A two-dimensional trion with unlike holes: a lower bound from the local energy, built term by term

Particles 1, 2 and 3 move in the xy plane with masses 2, 10 and 1 and charges 1, 1 and −1, and their centre of mass is at rest. The distances of 1 and 2 from 3 are a and b, and from each other u. Throughout, ∇² stands for Σ∇ᵢ²/mᵢ and ∇f·∇g for Σ∇ᵢf·∇ᵢg/mᵢ, summed over the moving particles. E is the ground-state energy. In units with ħ = 1, in which the Coulomb energy of unit charges at unit distance is 1,
  H = −∇²/2 + V, with V = −1/a − 1/b + 1/u.
A large variational calculation gives E ≈ −1.8976 (computed), and the continuum starts at −20/11. The task is to prove a lower bound without a basis set.

The configurations are |a − b| ≤ u ≤ a + b. The cosines of the triangle's angles at 1, 2 and 3 are c₁ = (a² + u² − b²)/(2au), c₂ = (b² + u² − a²)/(2bu) and c = (a² + b² − u²)/(2ab). The lowest state is unique and has no nodes, so it is a function of a, b and u. With Δ = ∇²,
  |∇a|² = 3/2, |∇b|² = 11/10, |∇u|² = 3/5, ∇a·∇b = c, ∇a·∇u = c₁/2, ∇b·∇u = c₂/10, Δa = 3/(2a), Δb = 11/(10b), Δu = 3/(5u).

The local energy of φ = exp(−S) is
  W = Hφ/φ = V + ΔS/2 − |∇S|²/2.
For any state ψ of this form, integration by parts gives ⟨ψ|H − W|ψ⟩ = ∫|∇ψ − ψ∇φ/φ|²/2 ≥ 0, so E ≥ inf W (Barta's inequality). Here S must be finite inside the region. It may have cusps, but no kink across a surface, which would add a delta function to W. W is concave in the coefficients of S, so optimizing them is a convex problem with one constraint for each configuration, and only a few constraints are active. Adding a multiple of f to S changes W at the rate Δf/2 − ∇S·∇f. It can raise the best bound by at most its coefficient times the sum of these rates, weighted by the active constraints' Lagrange multipliers. Limits are for ε → 0⁺. Where W diverges, the constraint is that its leading coefficient is not negative, and the rates are those of that coefficient. The rates use the printed coefficients. Multipliers and optimized values are only computed. The multipliers add up to 1, apart from those where W diverges, and negligible ones are left out. “Proved” means that W ≥ the bound, with its denominators cleared, was verified rigorously for all configurations by Bernstein subdivision. Proved bounds are rounded down, and the gaps and their percentages come from the bounds and E as printed.

Start with S = αa + βb + γu, for which
  W = (3α − 4)/(4a) + (11β − 20)/(20b) + (3γ + 10)/(10u) − 3α²/4 − 11β²/20 − 3γ²/10 − αβc − αγc₁/2 − βγc₂/10.
With γ = 0, β = 1.82 and α = 1.34, E ≥ −5.7 is proved, which leaves a gap of 3.8 to the computed E.
At the optimum, the active constraints are:
  (1) a = 1/ε + 1, b = 1, u = 1/ε (particle 1 far away, in line on the same side of 3): W → −0.75α² − αβ − 0.5αγ − 0.55β² + 0.1βγ − 0.3γ² + 0.55β − 1, multiplier 0.5
  (2) a = 1, b = 1/ε + 1, u = 1/ε (particle 2 far away, in line on the same side of 3): W → −3α²/4 − αβ + αγ/2 − 11β²/20 − βγ/10 − 3γ²/10 + 3α/4 − 1, multiplier 0.5
  (3) a = 1 + ε, b = ε, u = 1 (particle 2 at 3, in line on the same side of 3): εW → 0.55β − 1, multiplier 5.6
  (4) a = ε, b = 1 + ε, u = 1 (particle 1 at 3, in line on the same side of 3): εW → 3α/4 − 1, multiplier 4.6
Constraint (1) lies on a = 1/ε + ℓ, b = ℓ, u = 1/ε for some ℓ, where
  W → (11β − 20)/(20ℓ) − 3(α + 2β/3 + γ/3)²/4 − 13(β − γ)²/60.

Each new term comes from a scan of simple ones, with constants sized from the variational wave function. Every candidate in turn is added, with all the coefficients roughly optimized, and one is picked by how much of the gap it closes, with a penalty for a long Δf. The other candidates shown are sampled afterwards, favouring those that gain, but leaving out any that beat it or nearly tie. Pairs of the candidates shown are tried too, though some may be skipped. A pair is kept only if it looks clearly better than those tried that include the term picked and have no tiny coefficient. The search also tries dropping a term that it added earlier, or changing any constant in it. These tries are reported only when they are adopted.

Round 1. About 170 candidates are tried for a term δf, including these:
  f = bu/(1 + b + u), Δf = 3b/(5u(1 + b + u)) + 11u/(10b(1 + b + u)) + c₂/(5(1 + b + u)) − b(9 + c₂)/(5(1 + b + u)²) − u(33 + 2c₂)/(10(1 + b + u)²) + bu(17 + 2c₂)/(5(1 + b + u)³).
  f = ab/(a + b), Δf = (11a⁴ + 9a³b + 5ab³ − 20abu² + 15b⁴)/(10ab(a + b)³).
  f = b²/(a + u), Δf = 22/(5(a + u)) − 3b²/(2a(a + u)²) − 3b²/(5u(a + u)²) − 2b(10c + c₂)/(5(a + u)²) + b²(21 + 10c₁)/(5(a + u)³).
  f = a(b − u)/(1 + b + u).
With all the coefficients optimized again:
  f | rates at (1), (2), (3), (4) | weighted sum | best δ | bound
  bu/(1 + b + u) | −2.79, −0.714, 0.275, 0 | −0.21 | no gain (meaning under about 1% of what is left to gain)
  ab/(a + b) | −2.8, −3.1, 0.55, 0.75 | 3.6 | 0.34 | −4.5
  b²/(a + u) | 0, −4.1, 0, −0.75 | −5.5 | −0.16 | −5.0
  a(b − u)/(1 + b + u) | −1.8, 0, 0.41, 0 | 1.4 | no gain
Keep ab/(a + b), so that S = αa + βb + γu + δab/(a + b).
With δ = 0.34, γ = 0.2, β = 1.5 and α = 1.01, E ≥ −4.6 is proved, which leaves a gap of 2.7.
At the optimum, the active constraints are:
  (1) a = 1/ε² + 1/ε, b = 1/ε, u = 1/ε² (both far away, in line on the same side of 3): W → −0.75α² − αβ − 0.5αγ − αδ − 0.55β² + 0.1βγ − 1.1βδ − 0.3γ² + 0.1γδ − 0.55δ², multiplier 0.86
  (2) a = 1/ε, b = 1/ε² + 1/ε, u = 1/ε² (both far away, in line on the same side of 3): W → −3α²/4 − αβ + αγ/2 − 3αδ/2 − 11β²/20 − βγ/10 − βδ − 3γ²/10 + γδ/2 − 3δ²/4, multiplier 0.14
  (3) a = 1 + ε, b = ε, u = 1 (particle 2 at 3, in line on the same side of 3): εW → 0.55β + 0.55δ − 1, multiplier 4.1
  (4) a = 0.286ε, b = ε, u = 1.286ε (both at 3, in line on opposite sides of 3): the coefficient of 1/ε in W, multiplier 1.3

Round 2. About 170 candidates are tried for a term ηf, including these:
  f = ln(1 + a + b), Δf = 3/(2a(1 + a + b)) + 11/(10b(1 + a + b)) − (13 + 10c)/(5(1 + a + b)²).
  f = (a − b)/(5 + a + b), Δf = 3/(2a(5 + a + b)) − 11/(10b(5 + a + b)) − 3(a − b)/(2a(5 + a + b)²) − 11(a − b)/(10b(5 + a + b)²) − 4/(5(5 + a + b)²) + 2(13 + 10c)(a − b)/(5(5 + a + b)³).
  f = 1/(1 + a + b), Δf = −3/(2a(1 + a + b)²) − 11/(10b(1 + a + b)²) + 2(13 + 10c)/(5(1 + a + b)³).
  f = ln(1 + a + u), Δf = 3/(2a(1 + a + u)) + 3/(5u(1 + a + u)) − (21 + 10c₁)/(10(1 + a + u)²).
  f = abu/(1 + a + b + u)².
  f = abu/(5 + a + b + u)².
One more from the sample is left out, because its weighted sum of rates is unreliable.
With all the coefficients optimized again:
  f | rates at (1), (2), (3), (4) | weighted sum | best η | bound
  ln(1 + a + b) | 0, 0, 0.28, 3.2 | 5.3 | 0.87 | −3.43
  (a − b)/(5 + a + b) | 0, 0, −0.107, 0.414 | 0.10 | no gain
  1/(1 + a + b) | 0, 0, −0.14, −3.2 | −4.7 | −0.80 | −3.33
  ln(1 + a + u) | 0, 0, 0, 2.9 | 3.8 | 0.91 | −3.56
  abu/(1 + a + b + u)² | −0.75, −0.86, 0.061, 0 | −0.52 | no gain
  abu/(5 + a + b + u)² | −0.75, −0.86, 0.011, 0 | −0.72 | no gain
Keep 1/(1 + a + b), so that S = αa + βb + γu + δab/(a + b) + η/(1 + a + b).
With η = −0.8, δ = 1.1, γ = 0.9, β = 0.93 and α = 0.37, E ≥ −3.35 is proved, which leaves a gap of 1.5.
At the optimum, the active constraints are:
  (1) a = 0.89, b = 0.14, u = 0.75 (in line on the same side of 3): multiplier 0.47
  (2) a = 0.14, b = 0.9, u = 0.76 (in line on the same side of 3): multiplier 0.33
  (3) a = 0.13, b = 0.14, u = 0.27 (in line on opposite sides of 3): multiplier 0.11
  (4) a = 1/ε² + 1/ε, b = 1/ε, u = 1/ε² (both far away, in line on the same side of 3): W → −0.75α² − αβ − 0.5αγ − αδ − 0.55β² + 0.1βγ − 1.1βδ − 0.3γ² + 0.1γδ − 0.55δ², multiplier 0.09

Round 3. About 170 candidates are tried for a term ζf, including these:
  f = ab/(1 + a + b + u).
  f = (a − b)²/(0.5 + u), Δf = 3(a − b)/(a(0.5 + u)) − 11(a − b)/(5b(0.5 + u)) + 2(13 − 10c)/(5(0.5 + u)) − 3(a − b)²/(5u(0.5 + u)²) + 2(a − b)(c₂ − 5c₁)/(5(0.5 + u)²) + 6(a − b)²/(5(0.5 + u)³).
  f = ln(1 + a + u).
  f = ln(1 + a + b + u), Δf = 3/(2a(1 + a + b + u)) + 11/(10b(1 + a + b + u)) + 3/(5u(1 + a + b + u)) − (16 + 10c + 5c₁ + c₂)/(5(1 + a + b + u)²).
  f = 1/(3 + a + u), Δf = −3/(2a(3 + a + u)²) − 3/(5u(3 + a + u)²) + (21 + 10c₁)/(5(3 + a + u)³).
With all the coefficients optimized again:
  f | rates at (1), (2), (3), (4) | weighted sum | best ζ | bound
  ab/(1 + a + b + u) | 0.42, 0.82, −0.027, −1.3 | 0.35 | 3.0 | −2.62
  (a − b)²/(0.5 + u) | −4.3, −5.8, 5.9, −0.52 | −3.3 | −0.35 | −2.51
  ln(1 + a + u) | −1.2, 1.4, 2.8, 0 | 0.21 | 0.25 | −3.30
  ln(1 + a + b + u) | −0.88, 0.040, 4.8, 0 | 0.13 | 0.44 | −3.31
  1/(3 + a + u) | 0.15, −0.18, −0.36, 0 | −0.029 | −1.9 | −3.30
Keep (a − b)²/(0.5 + u), so that S = αa + βb + γu + δab/(a + b) + η/(1 + a + b) + ζ(a − b)²/(0.5 + u).
With ζ = −0.35, η = −0.5, δ = 0.07, γ = 0.3, β = 1.29 and α = 0.764, E ≥ −2.53 is proved, which leaves a gap of 0.63.
At the optimum, the active constraints are:
  (1) a = 0.67, b = 0.18, u = 0.63 (70° apart as seen from 3): multiplier 0.63
  (2) a = 0.15, b = 0.59, u = 0.56 (71° apart as seen from 3): multiplier 0.2
  (3) a = 1.037/ε, b = 1.15/ε, u = 0.187/ε (both far away, 8° apart as seen from 3): multiplier 0.17
  (4) a = ε², b = ε + ε², u = ε (both at 3, in line on the same side of 3): ε²W → 3α/4 + 3δ/4 − 3η/4 − 1, multiplier 0.36

Round 4. The term ab/(a + b) now adds little, as the others alone can reach −2.51.
Drop it, so that S = αa + βb + γu + η/(1 + a + b) + ζ(a − b)²/(0.5 + u).
With ζ = −0.36, η = −0.56, γ = 0.3, β = 1.3 and α = 0.78, E ≥ −2.53 is proved, which leaves a gap of 0.63.
At the optimum, the active constraints are:
  (1) a = 0.67, b = 0.18, u = 0.63 (70° apart as seen from 3): multiplier 0.63
  (2) a = 0.17, b = 0.62, u = 0.59 (72° apart as seen from 3): multiplier 0.21
  (3) a = 1.037/ε, b = 1.15/ε, u = 0.187/ε (both far away, 8° apart as seen from 3): multiplier 0.16
  (4) a = ε², b = ε + ε², u = ε (both at 3, in line on the same side of 3): ε²W → 3α/4 − 3η/4 − 1, multiplier 0.41

Round 5. About 170 candidates are tried for a term δf, including these:
  f = bu/(a + b + u), Δf = −(a⁴ − 2a²b² + 2a²bu − 2a²u² − 6ab³ − 11au³ − 5b⁴ + 10b³u + 20bu³ − 10u⁴)/(10abu(a + b + u)²).
  f = ln(5 + b² + u²), Δf = 2(85 + a² + 5b² + 10u²)/(5(5 + b² + u²)²).
  f = (u − a)/(1 + a + u), Δf = −3/(2a(1 + a + u)) + 3/(5u(1 + a + u)) − 3(u − a)/(2a(1 + a + u)²) − 3(u − a)/(5u(1 + a + u)²) + 9/(5(1 + a + u)²) + (21 + 10c₁)(u − a)/(5(1 + a + u)³).
  f = (a − b)²/(2 + a + b)³, Δf = 3(a − b)/(a(2 + a + b)³) − 11(a − b)/(5b(2 + a + b)³) + 2(13 − 10c)/(5(2 + a + b)³) − 9(a − b)²/(2a(2 + a + b)⁴) − 33(a − b)²/(10b(2 + a + b)⁴) − 24(a − b)/(5(2 + a + b)⁴) + 12(13 + 10c)(a − b)²/(5(2 + a + b)⁵).
  f = (a − b)²/(1 + a + b)³, Δf = 3(a − b)/(a(1 + a + b)³) − 11(a − b)/(5b(1 + a + b)³) + 2(13 − 10c)/(5(1 + a + b)³) − 9(a − b)²/(2a(1 + a + b)⁴) − 33(a − b)²/(10b(1 + a + b)⁴) − 24(a − b)/(5(1 + a + b)⁴) + 12(13 + 10c)(a − b)²/(5(1 + a + b)⁵).
  f = u²/(1 + a + b), Δf = 12/(5(1 + a + b)) − 3u²/(2a(1 + a + b)²) − 11u²/(10b(1 + a + b)²) − 2u(5c₁ + c₂)/(5(1 + a + b)²) + 2u²(13 + 10c)/(5(1 + a + b)³).
  f = ln(5 + u²), Δf = 12/(5 + u²)².
With all the coefficients optimized again:
  f | rates at (1), (2), (3), (4) | weighted sum | best δ | bound
  bu/(a + b + u) | 0.022, −0.63, 0.017, −0.19 | −0.19 | −0.24 | −2.48
  ln(5 + b² + u²) | 0.35, 0.12, 0, 0 | 0.25 | 0.55 | −2.42
  (u − a)/(1 + a + u) | 0.41, −0.99, 0, −0.75 | −0.26 | −0.13 | −2.48
  (a − b)²/(2 + a + b)³ | 0.023, −0.0059, 0, 0 | 0.013 | no gain
  (a − b)²/(1 + a + b)³ | 0.17, 0.11, 0, 0 | 0.13 | 0.056 | −2.50
  u²/(1 + a + b) | 0.30, 0.49, 0.038, 0 | 0.30 | 0.15 | −2.47
  ln(5 + u²) | 0.087, 0.14, 0, 0 | 0.084 | 1.9 | −2.39
Keep ln(5 + u²), so that S = αa + βb + γu + η/(1 + a + b) + ζ(a − b)²/(0.5 + u) + δ ln(5 + u²).
With δ = 2, ζ = −0.37, η = −0.6, γ = −0.16, β = 1.25 and α = 0.74, E ≥ −2.42 is proved, which leaves a gap of 0.52.
At the optimum, the active constraints are:
  (1) a = 0.61, b = 0.14, u = 0.59 (75° apart as seen from 3): multiplier 0.36
  (2) a = 1.99, b = 0.32, u = 2.01 (89° apart as seen from 3): multiplier 0.28
  (3) a = 1.005/ε, b = 1.08/ε, u = 0.085/ε (both far away, 2° apart as seen from 3): multiplier 0.18
  (4) a = 0.12, b = 0.51, u = 0.49 (74° apart as seen from 3): multiplier 0.18

Round 6. About 170 candidates are tried for a term κf, including these:
  f = a²/(2 + a), Δf = 6/(2 + a) − 15a/(2(2 + a)²) + 3a²/(2 + a)³.
  f = (a − b)²/(2 + a + b), Δf = 3(a − b)/(a(2 + a + b)) − 11(a − b)/(5b(2 + a + b)) + 2(13 − 10c)/(5(2 + a + b)) − 3(a − b)²/(2a(2 + a + b)²) − 11(a − b)²/(10b(2 + a + b)²) − 8(a − b)/(5(2 + a + b)²) + 2(13 + 10c)(a − b)²/(5(2 + a + b)³).
  f = abu/(1 + a + b + u)².
  f = ln(5 + a + b), Δf = 3/(2a(5 + a + b)) + 11/(10b(5 + a + b)) − (13 + 10c)/(5(5 + a + b)²).
  f = ln(1 + a + b + u).
  f = (b − u)²/(1 + b + u)³, Δf = 11(b − u)/(5b(1 + b + u)³) − 6(b − u)/(5u(1 + b + u)³) + (17 − 2c₂)/(5(1 + b + u)³) − 33(b − u)²/(10b(1 + b + u)⁴) − 9(b − u)²/(5u(1 + b + u)⁴) − 6(b − u)/(1 + b + u)⁴ + 6(17 + 2c₂)(b − u)²/(5(1 + b + u)⁵).
With all the coefficients optimized again:
  f | rates at (1), (2), (3), (4) | weighted sum | best κ | bound
  a²/(2 + a) | 0.21, −0.32, −2.6, 1.1 | −0.28 | −0.094 | −2.37
  (a − b)²/(2 + a + b) | −0.035, 0.53, 0.047, −0.61 | 0.034 | no gain
  abu/(1 + a + b + u)² | 0.048, −0.099, 0.098, 0.13 | 0.031 | no gain
  ln(5 + a + b) | 0.22, −0.14, 0, 0.56 | 0.14 | 0.82 | −2.35
  ln(1 + a + b + u) | 0.22, −0.34, 0, 1.4 | 0.24 | 1.2 | −2.27
  (b − u)²/(1 + b + u)³ | 0.17, 0.19, 0, 0.18 | 0.15 | 0.19 | −2.37
Keep ln(1 + a + b + u), so that S = αa + βb + γu + η/(1 + a + b) + ζ(a − b)²/(0.5 + u) + δ ln(5 + u²) + κ ln(1 + a + b + u).
With κ = 1, δ = 2.4, ζ = −0.37, η = 0.26, γ = −0.8, β = 1.13 and α = 0.6, E ≥ −2.28 is proved, which leaves a gap of 0.38.

In all, S = 0.6a + 1.13b − 0.8u + 0.26/(1 + a + b) − 0.37(a − b)²/(0.5 + u) + 2.4 ln(5 + u²) + ln(1 + a + b + u)
gives E ≥ −2.28. The gap is 10% of the first one, and 480% of the binding energy. Optimized, all the terms give −2.27, and leaving out one that was added earlier would give:
  without 1/(1 + a + b): −2.29
  without (a − b)²/(0.5 + u): −5.6
  without ln(5 + u²): −2.46